16 strictly correlated electrons in a dome-shaped cloud with a Gaussian core

In continuous three-dimensional space, 16 electrons have a density ρ that is the sum of a part ∝ exp(−r²), holding 3, and a part ∝ (1 − r²/36) for r < 6, holding 13. Pairs at distance d repel with w = 1/d. V is the least mean repulsion of any plan, a joint distribution of the 16 positions with density ρ.

Bounds on V are rounded outwards (lower ones down, upper ones up), and percentages come from the printed numbers unless stated otherwise. Each ⟨1/r⟩_k is rounded up.

A simple plan puts electron k in the k-th concentric shell of unit charge, in a random direction. By Newton's theorem it sees the inner ones as central charges, so V ≤ Σ(k − 1)⟨1/r⟩_k ≤ 1·0.988 + 2·0.735 + 3·0.566 + 4·0.449 + 5·0.377 + 6·0.333 + 7·0.302 + 8·0.279 + 9·0.260 + 10·0.244 + 11·0.230 + 12·0.218 + 13·0.206 + 14·0.194 + 15·0.180 ≤ 32.3.

Upper bounds. The mean number N(r) within r is 1, 2, … at r = 0.848, 1.19, 1.56, 2.01, 2.46, 2.85, 3.17, 3.46, 3.73, 3.98, 4.23, 4.48, 4.73, 5.01, 5.33. Cut ρ into 1600 thin shells of equal weight, deal them into 100 equally likely configurations, optimize each one's angles and rotate it at random. Placing electrons at N(r) = t, 1 + t, 2 + t, … for 0 < t < 1 gives V ≤ 28.2706, the zigzag t, 2 − t, 2 + t, 4 − t, 4 + t, … gives 28.2183, and annealing the deal gives 28.2096 (6 s).

Lower bounds. Suppose w ≥ g = u(r) + u(r′) + Σ_{l≤L} K_l(r, r′) P_l(cos θ) at all radii and mutual angles θ, where each kernel K_l is positive semidefinite. Summed over all pairs and self-pairs, its term is a sum of squared multipole moments, which average at least those of ρ (zero for l > 0). So V ≥ 15∫ρu + ½∬ρρK₀ − ½Σ∫ρK_l(r, r). A semidefinite program finds g in 20 radial splines, and interval arithmetic checks it everywhere, lowering it slightly where needed. Gaps to the best plan are relative to its repulsion:
L | unknowns | V ≥ | gap | time | g at r = r′ = 3.5
0 | 210 | 21.0644 | 25% | 4 s | 0.143
1 | 420 | 26.7758 | 5.1% | 6 s | 0.201 + 0.088 cos θ
2 | 630 | 27.7813 | 1.5% | 7 s | 0.220 + 0.116 cos θ + 0.039 P₂
3 | 840 | 28.1405 | 0.24% | 8 s | 0.232 + 0.139 cos θ + 0.066 P₂ + 0.023 P₃
4 | 1050 | 28.1856 | 0.085% | 10 s | 0.237 + 0.148 cos θ + 0.078 P₂ + 0.032 P₃ + 0.008 P₄
6 | 1470 | 28.1867 | 0.081% | 14 s | 0.237 + 0.148 cos θ + 0.079 P₂ + 0.032 P₃ + 0.008 P₄
Terms of g under 0.0005 in size are left out.

So 28.1867 ≤ V ≤ 28.2096. What follows is uncertified. In the best plan, multipole fluctuations account for 3% of the unrounded gap (l = 1), 9% (l = 2), 8% (l = 3), 10% (l = 4) and 3% (l = 6). The rest is any other l, w − g on the plan's pairs, and discretization.

The bound's derivative approximates the Kantorovich potential v = δV/δρ; a trap −v would balance the repulsion. The last three columns are averages over the best plan, for an electron at r and for the count within r:
r | N(r) | ρ | v − v(5.7) | r² × outward force | distance to nearest neighbour | count's variance
0.45 | 0.20 | 0.48 | 3.27 | 0.11 | 1.5 | 0.2
0.69 | 0.61 | 0.37 | 3.11 | 0.34 | 1.5 | 0.2
1.3 | 2.31 | 0.13 | 2.62 | 1.43 | 1.7 | 0.7
2 | 3.99 | 0.042 | 2.05 | 3.10 | 2.1 | 0.1
2.7 | 5.60 | 0.029 | 1.54 | 5.00 | 2.5 | 0.7
3.2 | 7.09 | 0.026 | 1.22 | 6.45 | 2.7 | 0.6
3.7 | 8.88 | 0.022 | 0.919 | 7.74 | 3.0 | 0.8
4.1 | 10.46 | 0.019 | 0.702 | 8.72 | 3.4 | 1.7
4.5 | 12.08 | 0.016 | 0.503 | 9.64 | 3.7 | 0.3
4.9 | 13.62 | 0.012 | 0.321 | 10.41 | 3.9 | 0.6
5.5 | 15.41 | 0.0057 | 0.0756 | 11.34 | 4.2 | 0.3
5.7 | 15.78 | 0.0035 | 0 | 11.62 | 4.3 | 0.2

How closely the rounded series for g follow w at r = r′ = 3.5 (rounded and not yet lowered, they can slightly exceed it):
θ | w | L = 1 | L = 2 | L = 4 | L = 6
15° | 1.094 | 0.286 | 0.367 | 0.481 | 0.482
30° | 0.552 | 0.277 | 0.345 | 0.425 | 0.425
45° | 0.373 | 0.263 | 0.312 | 0.352 | 0.352
60° | 0.286 | 0.245 | 0.273 | 0.285 | 0.285
75° | 0.235 | 0.224 | 0.234 | 0.234 | 0.234
90° | 0.202 | 0.201 | 0.201 | 0.201 | 0.201
105° | 0.180 | 0.178 | 0.174 | 0.180 | 0.179
120° | 0.165 | 0.157 | 0.157 | 0.165 | 0.165
150° | 0.148 | 0.125 | 0.144 | 0.147 | 0.148
180° | 0.143 | 0.113 | 0.143 | 0.143 | 0.144

Each program's dual is a relaxed pair distribution. In any plan 16 + 2⟨Σ_{i<j} P_l(cos θ)⟩ is a mean square, but these distributions need to keep it nonnegative only for l ≤ L:
l | L = 1 | L = 2 | L = 4 | L = 6 | plan
1 | 0.04 | 0.1 | 0.2 | 0.2 | 0.1
2 | −98 | 1.1 | 0.4 | 0.4 | 0.5
3 | 37 | −90 | 5 | 5 | 5
4 | 96 | 98 | 5 | 5 | 3
5 | −10 | 5 | 3 | 6 | 4
6 | −41 | 72 | 63 | 64 | 53